Bazley's bounds for two electrons on a 4-sphere

Two electrons on the surface of a 4-sphere in ℝ⁵ have H = −½(∇₁² + ∇₂²) + V, with V = 8/r along the chord r, for unit radius. For a radius of 8 bohr the energy is E/64 hartree. E is the lowest level of symmetry ¹Fᵉ, whose states are functions of r times (ζ₁z₂ − ζ₂z₁)(ζ₁² − ζ₂²), with ζ = x + iy.

Bounds are rounded outwards (lower ones down, upper ones up). Gaps come from the printed numbers.

Write the state as f(r) times the free state with orbital momenta 1 and 3. On f, H = 11 + K + V, and means ⟨…⟩ have the weight r⁷(4 − r²)³ on [0, 2]. Here Krᵏ = ¼k(k + 14) rᵏ − k(k + 6) rᵏ⁻², so Kr² = −16 + 8r² and Kr⁴ = −40r² + 18r⁴. ⟨Krᵏ⟩ = 0 and ⟨r⟩ = 1792/1287 give ⟨r⁻¹⟩ = 320/429, ⟨r²⟩ = 2, ⟨r³⟩ = 7168/2431, ⟨r⁴⟩ = 40/9, ⟨r⁵⟩ = 28672/4199, ⟨r⁶⟩ = 32/3, ⟨r⁷⟩ = 16384/969, ⟨r⁸⟩ = 896/33 and ⟨r⁹⟩ = 327680/7429.

K has eigenfunctions f₀ = 1, f₁ = 1 − (1/2)r² and f₂ = 1 − (9/8)r² + (9/32)r⁴, at 0, 8 and 18, and ⟨f₁²⟩ = ⟨1 − r² + (1/4)r⁴⟩ = 1 − 2 + 10/9 = 1/9 and ⟨f₂²⟩ = ⟨1 − (9/4)r² + (117/64)r⁴ − (81/128)r⁶ + (81/1024)r⁸⟩ = 1 − 9/2 + 65/8 − 27/4 + 189/88 = 1/44. If P projects on the first n, Schwarz's inequality gives Bazley's V ≥ P(PV⁻¹P)⁻¹P. K plus this smaller operator is an n × n matrix with all other levels untouched, so its levels are lower bounds. V⁻¹ = r/8 needs
⟨f₀|r|f₀⟩ = ⟨r⟩ = 1792/1287
⟨f₀|r|f₁⟩ = ⟨r − (1/2)r³⟩ = 1792/1287 − 3584/2431 = −1792/21879
⟨f₁|r|f₁⟩ = ⟨r − r³ + (1/4)r⁵⟩ = 1792/1287 − 7168/2431 + 7168/4199 = 62720/415701
⟨f₀|r|f₂⟩ = ⟨r − (9/8)r³ + (9/32)r⁵⟩ = 1792/1287 − 8064/2431 + 8064/4199 = −1792/415701
⟨f₁|r|f₂⟩ = ⟨r − (13/8)r³ + (27/32)r⁵ − (9/64)r⁷⟩ = 1792/1287 − 896/187 + 24192/4199 − 768/323 = −6400/415701
⟨f₂|r|f₂⟩ = ⟨r − (9/4)r³ + (117/64)r⁵ − (81/128)r⁷ + (81/1024)r⁹⟩ = 1792/1287 − 16128/2431 + 4032/323 − 3456/323 + 25920/7429 = 290560/9561123.
Normalized, V⁻¹ ≈ [[0.1740, −0.03071, −0.003574], [−0.03071, 0.1697, −0.03830], [−0.003574, −0.03830, 0.1671]], which is inverted before rounding.
n = 1 gives the level 8/(1792/1287) ≈ 5.746 < 8, so E − 11 ≥ 5.745.
For n = 2, inverting and adding K gives [[5.935, 1.074], [1.074, 14.086]], with lowest eigenvalue 10.0105 − √(4.0755² + 1.074²) ≈ 5.796 < 18, so E − 11 ≥ 5.795.
For n = 3, inverting and adding K gives [[5.9597, 1.1675, 0.3950], [1.1675, 14.4413, 1.5008], [0.3950, 1.5008, 24.3352]], with lowest eigenvalue 5.800 < 30, so E − 11 ≥ 5.799.

From above, ⟨1/r − (1/2)r⟩ = 320/429 − 896/1287 = 64/1287 and ⟨1/r − r + (1/4)r³⟩ = 320/429 − 1792/1287 + 1792/2431 = 1984/21879 give the Ritz matrix [[5.967, 1.193], [1.193, 14.529]], with lowest eigenvalue 10.248 − √(4.281² + 1.193²) ≈ 5.804. Here are the bounds on E − 11, with gaps relative to V's shift of this level, about 5.80.
n | lower | upper | gap
1 | 5.745 | 5.968 | 3.8%
2 | 5.7959 | 5.8042 | 0.14%
4 | 5.80068 | 5.80111 | 0.0074%
8 | 5.801005 | 5.801019 | 0.00024%
16 | 5.80101691 | 5.80101717 | 4.5×10⁻⁶%
32 | 5.8010171508 | 5.8010171542 | 5.9×10⁻⁸%
Even functions miss the cusp f′(0)/f(0) = 8/7. Altogether 16.8010171508 ≤ E ≤ 16.8010171542.